A quantum dot of five unit cubes in two layers

Layer 1:
A · ·
B · ·

Layer 2:
· · ·
C D E

Layers are stacked along z, with x to the right and y up the page. Bound the lowest eigenvalue λ of the continuum −∇² in the union of A to E, with ψ = 0 on its surface. Which shared faces matter most to the lower bound?

Bounds are rounded outwards (lower ones down, upper ones up). Gaps and losses come from the printed bounds.

Enlarging the dot lowers λ, so the enclosing 3×2×2 box gives λ ≥ π²(1/9 + 1/4 + 1/4) ≥ 6.031. The ball of the same volume 5, with a radius just under 1.0608, lies lower too (Faber–Krahn), so λ ≥ π²/1.0608² ≥ 8.770. Along a wall-to-wall chord of length ℓ, the kinetic energy is at least π²/ℓ² per unit probability. Summed over the axis-parallel chords through a point, 1/ℓ² is 1/9 + 1/4 + 1 = 49/36 in C; 1/4 + 1/4 + 1 = 3/2 in B; 1/9 + 1 + 1 = 19/9 in D and E; 1/4 + 1 + 1 = 9/4 in A. So λ ≥ 49π²/36 ≥ 13.43.

A plane section, which costs at least its own lowest level (certified separately), can replace two of the chords. Each cube then pays for its section and for the chord normal to it.

normal | sections and their lower bounds | a cheapest cube | λ ≥
x | ABC 9.58; D, E 19.73 | C: 9.58 + π²/9 | 10.67
y | BCDE 9.35; A 19.73 | B: 9.35 + π²/4 | 11.81
z | CDE 10.96; AB 12.33 | C: 10.96 + π²/4 | 13.42

The inscribed 3×1×1 box CDE gives λ ≤ 19π²/9 ≤ 20.84. A better trial state mixes the normalized ground states of three boxes, each extended by zero: u₁ on CDE (3×1×1, level 20.84), u₂ on AB (1×2×1, level 22.21) and u₃ on BC (1×1×2, level 22.21). Where they overlap, (∫uᵢuⱼ, ∫∇uᵢ·∇uⱼ) is (0.214, 2.89) for u₁u₃; (0.360, 5.34) for u₂u₃. These are rounded to the safe side, and ψ = 10u₁ + 6u₂ + 9u₃ has ∫ψ² ≥ 294.4 and ∫|∇ψ|² ≤ 5779.49, so λ ≤ 19.64.

Hersch's method gives each shared face its own number p, and adds p∫ψ² over that face to the energy on one side and −p∫ψ² on the other, which changes nothing in total. Each cube then separates into intervals with these Robin coefficients at their ends (∞ at walls), and λ is at least the lowest cube's level. The table gives each interval's two coefficients and its ground state, with rounded constants and coordinates measured within the cube, and adds up the exact levels, each rounded down.

cube | x ends: ground state | y | z | level ≥
A | (∞, ∞): sin(πx) | (−1.7, ∞): sinh(1.55(1−y)) | (∞, ∞): sin(πz) | 9.86 − 2.42 + 9.86 = 17.30
B | (∞, ∞): sin(πx) | (∞, 1.7): sin(2.22y) | (∞, 0): sin(πz/2) | 9.86 + 4.94 + 2.46 = 17.26
C | (∞, 1.6): sin(2.20x) | (∞, ∞): sin(πy) | (0, ∞): cos(πz/2) | 4.83 + 9.86 + 2.46 = 17.15
D | (−1.6, 1.7): sinh(1.60(1−x) + 1.7) | (∞, ∞): sin(πy) | (∞, ∞): sin(πz) | −2.55 + 9.86 + 9.86 = 17.17
E | (−1.7, ∞): sinh(1.55(1−x)) | (∞, ∞): sin(πy) | (∞, ∞): sin(πz) | −2.42 + 9.86 + 9.86 = 17.30

Hence λ ≥ 17.15, set by C, which beats the planes' 13.42. Subdividing tightens this. Each row below uses the optimal p on its grid for the lower bound, and Rayleigh–Ritz with piecewise triquadratic functions for the upper one. Graded parts grow as 1:3:5 from both ends.

parts per side | numbers p | functions | lower | upper | gap/upper | time
1 | 4 | 9 | 17.23 | 18.86 | 8.6% | 8 ms
2 equal | 76 | 171 | 17.60 | 18.60 | 5.4% | 30 ms
4 equal | 784 | 1911 | 18.01 | 18.45 | 2.4% | 0.2 s
4 graded | 784 | 1911 | 18.12 | 18.43 | 1.7% | 0.2 s
6 graded | 2844 | 7139 | 18.25 | 18.41 | 0.87% | 0.9 s

The undivided cubes give 17.23 with optimal p. Here one face at a time is held at p = 0, a plain Neumann cut, and the others are re-optimized.

face | size of its best p | λ ≥ | loss
A–B | 1.72 | 15.97 | 1.26
C–D | 1.59 | 16.00 | 1.23
D–E | 1.72 | 17.17 | 0.06
B–C | 0.04 | 17.18 | 0.05